A moment bootstrap for the Hubbard model with exchange on a chain with triangles, four-rings and four sites per cell at n = 1/2

Spin-½ electrons move on an infinite one-dimensional lattice with sites A, B, C and D in each cell. Each cell's bonds, with the far end's cell offset in brackets, are of four types:
  α: A–C, C–D
  β: A–D
  γ: B–C
  δ: B–C(1), C–B(1)
Coordination numbers are 2 for A and D, 3 for B, and 5 for C.

  H = Σ_bonds [−t T_ij + J S_i·S_j] + Σ_sites U d_i,

with T_ij = Σ_σ (c†_iσ c_jσ + h.c.), n_i = n_i↑ + n_i↓, d_i = n_i↑ n_i↓ and S_i the spin at i. Here t = 1, J = −1 and U = 16. There are n = 1/2 electrons per site, or 2 per cell, and e is the ground-state energy per site. Which families of operators raise the lower bound on e most?

Bounds on e are rounded outwards (lower ones down, upper ones up), and a tiny safety margin can shift even round values. Gaps and percentages come from the rounded bounds.

For any operators O_a, the matrix ⟨O_a† O_b⟩ is positive semidefinite. The expectation values (moments) of a ground state averaged over the symmetries of H obey this. So the least energy of all symmetric moments that do, and that have the given density, is a lower bound, which a sum of squares certifies. Sites are named by position, so B1 is site B of cell 1. The equations of motion
  [c↑(A0), H] = 16 n↓(A0) c↑(A0) − [c↑(C0) + c↑(D0)] − 0.5([S(C0) + S(D0)]·σ c(A0))↑,
  [c↑(B1), H] = −[c↑(C0) + c↑(C1) + c↑(C2)] + 16 n↓(B1) c↑(B1) − 0.5([S(C0) + S(C1) + S(C2)]·σ c(B1))↑,
  [c↑(C1), H] = −[c↑(B0) + c↑(A1) + c↑(B1) + c↑(D1) + c↑(B2)] + 16 n↓(C1) c↑(C1) − 0.5([S(B0) + S(A1) + S(B1) + S(D1) + S(B2)]·σ c(C1))↑
suggest which O to try, with σ the Pauli matrices.

Positive density matrices on single bonds, kept throughout, give e ≥ −1.5001. At that optimum the amplitudes g = ⟨c†_i↑ c_j↑⟩ around site C have Σg² = 5 × 0.250² ≈ 0.313, above Pauli's limit ⟨n↑⟩(1 − ⟨n↑⟩) = 0.250 × 0.750 ≈ 0.188. Operators are taken from windows: those of radius 0 to 2, counted in bonds, around the site C0 hold 1, 6 and 10 sites. Taking as O every c_i and c†_i in the largest window gives −1.2778. That optimum has Σg² = 2 × 0.225² + 0.188² + 2 × 0.197² ≈ 0.214. The site is empty, spin up, spin down or doubly occupied with probabilities 0.337, 0.3315, 0.3315 and 0, for which Cauchy–Schwarz allows 0.3315(√0.337 + √0)² ≈ 0.112, so no state has these moments. Adding b_iσ = (2n_i,−σ − 1)c_iσ gives −1.1148. With windows of radius 0, 1 and 2 this bound is −1.5001, −1.1260 and −1.1148.

Upper bounds come from trial states. Uncorrelated sites, filled at random so as to minimize just the on-site terms, have energy 0. A Hartree–Fock state (local spins up to 0.35, a net spin of 0.25 per site) gives e ≤ −0.8002. Matrix-product states of bond dimension 16 and 40 give e ≤ −0.8000 and −0.8005, the last with Sᶻ = 1 per cell. A gap is the distance from a lower bound to −0.8005, relative to the energy 0.8005 gained over the uncorrelated sites.

Each round now tries every remaining family and keeps the best. One-site operators fill the window of radius 2, and the others that of radius 1, which has 6 bonds. Here a pair i, j is a bond; a triple i, j, k is any three connected sites; l is two bonds from i; ñ_i = n_i − 1. Adjoints and all spin components are included. The 3-site ρ is the density matrix of the sites A0 C0 D0 and B0 C0 B1. A ground state also has ⟨[H, O]⟩ = 0, which is tried for number-conserving O of low degree whose equation needs no new moments. Each entry is the rise of the rounded lower bound, in percent of the distance 0.3143 from −1.1148 to the upper bound, and 0 stands for anything under 0.05.
family | new moments at first | round 1 | round 2 | round 3 | round 4 | round 5 | round 6
{n_i, n_i², S_i, c†_i c_j} | 135 | 46.3 | 3.1 | 0.3 | 0.4 | 0.3 | 0.4
{c_i c_i, c_i c_j} | 47 | 49.5 | 1.4 | 0.2 | 0 | 0 | 0
ñ_i c_j | 95 | 38.5 | 6.4 | 2.0 | 1.9 | 1.1 | kept
S_i c_j | 100 | 62.5 | kept | kept | kept | kept | kept
c†_i c_j c_j | 95 | 0 | 3.0 | 1.2 | 1.5 | 0.6 | 0.8
S_i b_j | 100 | 54.2 | 6.3 | 3.4 | 3.0 | kept | kept
c_i c_j c_k | 137 | 0 | 0 | 0 | 0 | 0 | 0
c†_i c_l | 48 | 0 | 0 | 0 | 0 | 0 | 0
ñ_i c_l | 118 | 0.3 | 1.1 | 1.2 | 1.5 | 1.1 | 2.2
S_i c_l | 127 | 0.9 | 5.1 | 3.5 | kept | kept | kept
3-site ρ | 115 | 42.6 | 6.6 | kept | kept | kept | kept
⟨[H, O]⟩ = 0 | 0 | no equations | 0.3 | 0.5 | 0.5 | 0.5 | 0.3
Once S_i c_j is in, the gain from S_i c_l grows from 0.9% to 5.1%. Once S_i c_j is in, the gain from c†_i c_j c_j grows from 0% to 3.0%. Most of what {c_i c_i, c_i c_j} offered in round 1 is also supplied by S_i c_j. Most of what S_i b_j offered in round 1 is also supplied by S_i c_j.

In the ladder each row adds to those above it. The last columns are some uncertified means at one optimum. Sums and limits use their unrounded values.
added | moments | largest matrix | seconds for this solve alone | lower bound | gap | T_ij on α | S_i·S_j on α | T_ij on β | T_ij on γ | T_ij on δ | Σg² | its Cauchy–Schwarz limit
bonds only | 44 | 4 | <0.1 | −1.5001 | 87% | 1.000 | 0.000 | 1.000 | 1.000 | 1.000 | 0.313 | 0.125
c_i | 56 | 10 | <0.1 | −1.2778 | 60% | 0.900 | 0.016 | 0.798 | 0.750 | 0.788 | 0.214 | 0.112
b_i | 86 | 20 | <0.1 | −1.1148 | 39% | 0.709 | 0.047 | 1.000 | 0.612 | 0.598 | 0.131 | 0.121
S_i c_j | 186 | 32 | 0.1 | −0.9184 | 15% | 0.542 | −0.007 | 0.852 | 0.596 | 0.609 | 0.105 | 0.151
3-site ρ | 280 | 32 | 0.2 | −0.8978 | 12% | 0.503 | −0.011 | 0.855 | 0.600 | 0.623 | 0.103 | 0.152
S_i c_l | 426 | 50 | 0.5 | −0.8868 | 11% | 0.505 | −0.012 | 0.847 | 0.582 | 0.612 | 0.100 | 0.151
S_i b_j | 567 | 62 | 0.9 | −0.8774 | 9.6% | 0.506 | −0.014 | 0.839 | 0.579 | 0.610 | 0.099 | 0.153
ñ_i c_j | 688 | 74 | 1 | −0.8738 | 9.2% | 0.502 | −0.017 | 0.845 | 0.573 | 0.605 | 0.098 | 0.152
ñ_i c_l | 846 | 92 | 2 | −0.8670 | 8.3% | 0.502 | −0.020 | 0.846 | 0.573 | 0.598 | 0.097 | 0.152
all the others at once | 1167 | 104 | 3 | −0.8639 | 7.9% | 0.485 | −0.022 | 0.860 | 0.578 | 0.601 | 0.095 | 0.152

From the bound −0.8670 after round 6, leaving out b_i costs 0.0685; S_i c_j costs 0.0233; c_i costs 0.0209; S_i c_l costs 0.0095; ñ_i c_j costs 0.0070; ñ_i c_l costs 0.0068; S_i b_j costs 0.0063; 3-site ρ costs 0.0010.

The gap 0.0634 of the best bound splits among the terms of H by the difference of their uncertified means:
term | coefficient per site | mean in the bound | in the best trial state | part of the gap
d_i on A and D | 8 | 0.00097 | 0.00000 | −0.0078
d_i on B | 4 | 0.00153 | 0.00000 | −0.0061
d_i on C | 4 | 0.00595 | 0.00000 | −0.0238
T_ij on α bonds | −0.5 | 0.48466 | 0.43811 | 0.0233
S_i·S_j on α bonds | −0.5 | −0.02191 | 0.03742 | −0.0297
T_ij on β bonds | −0.25 | 0.86033 | 0.79371 | 0.0167
S_i·S_j on β bonds | −0.25 | −0.01821 | 0.00000 | −0.0046
T_ij on γ bonds | −0.25 | 0.57800 | 0.33848 | 0.0599
S_i·S_j on γ bonds | −0.25 | 0.02025 | 0.08196 | −0.0154
T_ij on δ bonds | −0.5 | 0.60050 | 0.44183 | 0.0793
S_i·S_j on δ bonds | −0.5 | 0.01959 | 0.07670 | −0.0286
These approximate parts add up to 0.0632.

Result: −0.8639 ≤ e ≤ −0.8005, a gap of 7.9%.